Magnetization steps of spins 1/2 on a square orthobicupola

All 16 sites have spin s = 1/2. H = Σ J Sᵢ·Sⱼ over 32 bonds:
J = 1 on the path 1–2–…–8, 1–8, 1–9, 1–13, 2–9, 2–13, 3–10, 3–14, 4–10, 4–14, 5–11, 5–15, 6–11, 6–15, 7–12, 7–16, 8–12, 8–16, 9–10, 9–12, 10–11, 11–12, 13–14, 13–16, 14–15, 15–16
Bound the lowest energy E(S) of each total spin. With M the total Sᶻ, which M are provably the ground state's in H − hM?

Bounds on E(S) are rounded outwards (lower ones down, upper ones up), and the largest ε is rounded up. Gaps, steps and percentages come from the printed numbers.

The polarized state has E(8) = 32×0.25 = 8. A magnon Σ uᵢS⁻ᵢ lowers this by ε if εuᵢ = Σⱼ J sⱼ(uᵢ − uⱼ). Here Σⱼ J sⱼ is 2 on every site, which leads to ε(ε − 1)(ε − 2)⁴(ε − 3)⁴(ε² − 3ε + 3/2)²(ε² − 5ε + 5) = 0. The largest ε is the top root of ε² − 5ε + 5, just under 3.6181. Magnons are bosons whose hard cores and SᶻSᶻ repulsion (J > 0) only raise the energy, so E(8 − k) ≥ 8 − 3.6181k, and ε is the saturation field.

For S = 1, split H − 0.5M into solvable pieces and their symmetry images, whose minima add up to a lower bound. S(A) sums the spins on the sites A, and a ⊗ b → c gives the sizes of two spins and of their sum. M′ is a piece's own M:
  0.5 S₁·S₈ − 0.5M′ is least at 1/2 ⊗ 1/2 → 0: 0.5×(−0.75) − 0.5×0 = −0.375; likewise S₂·S₃, S₄·S₅ and S₆·S₇
  0.25 S₁·S(8,9,13) is least at 1/2 ⊗ 3/2 → 1: 0.25×(−1.25) = −0.3125 [8 images]
  0.25 S₉·S(1,2,10,12) is least at 1/2 ⊗ 2 → 3/2: 0.25×(−1.5) = −0.375 [8 images]
  0.25 S(1,2,9)² is least at spin 1/2: 0.25×0.75 = 0.1875 [8 images]
  0.5 S(9,11)·S(10,12) − 0.5M′ is least at 1 ⊗ 1 → 0: 0.5×(−2) − 0.5×0 = −1; likewise S(13,15)·S(14,16)
Bonds in several pieces get their full J: 2×0.5 = 1 on 1–2; 0.5 + 2×0.25 = 1 on 1–8, 1–9, 9–10 (and bonds equivalent by symmetry). The pieces' fields total 0.5 on every site. Subtract the squares' s(s+1) terms, 4.5. The sum is −4×0.375 − 8×0.3125 − 8×0.375 + 8×0.1875 − 2×1 − 4.5 = −12, so at M = S, E(S) ≥ −12 + 0.5S.

A moment bound minimizes ⟨H⟩ requiring only ⟨O†O⟩ ≥ 0 for spin polynomials O of a given degree (at degree 3, scalars and vectors on connected sites), and that S² acts as S(S+1) in the moments used. From degree 2 it also uses two facts about a sector's lowest state: ⟨[H, Sᵢ·Sⱼ×Sₖ]⟩ = 0, and ⟨[O, [H, O]]⟩ ≥ 0 for O = Σ c Sᵢ·Sⱼ. At S = 1 the sizes are 15 (<0.1 s), 431 (1 s) and 2103 (8 s) moments. Certified bounds on E(S), with the pieces retuned for each S:
S | multiplets | magnons ≥ | pieces ≥ | degree 1 ≥ | degree 2 ≥ | degree 3 ≥ | trial ≤
7 | 15 | 4.381 | 4.333 | −6.124 | 4.381 | 4.381 | 4.382
6 | 104 | 0.763 | 0.666 | −9.130 | 0.941 | 1.042 | 1.064
5 | 440 | −2.855 | −3.000 | −11.688 | −2.069 | −1.904 | −1.831
4 | 1260 | −6.473 | −6.500 | −13.806 | −4.571 | −4.413 | −4.292
3 | 2548 | −10.091 | −9.000 | −15.490 | −6.586 | −6.446 | −6.278
2 | 3640 | −13.709 | −10.667 | −16.748 | −8.103 | −7.979 | −7.821
1 | 3432 | −17.327 | −11.500 | −17.584 | −9.107 | −8.997 | −8.890
0 | 1430 | −20.945 | −12.000 | −18.001 | −9.579 | −9.483 | −9.452

Relative to the spectrum's width, about 8 + 9.452 = 17.452, the worst gaps to the trial energies are 66% for magnons (at S = 0), 16% for pieces (at S = 2), 60% for degree 1 (at S = 7), 1.8% for degree 2 (at S = 3) and 0.96% for degree 3 (at S = 3).

M = S is lowest wherever its trial energy − hS is below the lower bound − hS′ of every other spin S′. That proves these steps below saturation:
  M = 0 between h = 0 and −8.997 + 9.452 = 0.455
  M = 1 between h = −8.89 + 9.483 = 0.593 and −7.979 + 8.89 = 0.911
  M = 2 between h = −7.821 + 8.997 = 1.176 and −6.446 + 7.821 = 1.375
  M = 3 between h = −6.278 + 7.979 = 1.701 and −4.413 + 6.278 = 1.865
  M = 4 between h = −4.292 + 6.446 = 2.154 and −1.904 + 4.292 = 2.388
  M = 5 between h = −1.831 + 4.413 = 2.582 and 1.042 + 1.831 = 2.873
  M = 6 between h = 1.064 + 1.904 = 2.968 and 4.381 − 1.064 = 3.317
  M = 7 between h = 4.382 − 1.042 = 3.34 and 8 − 4.382 = 3.618
The widest of these, at M = 0, spans 13% of the saturation field.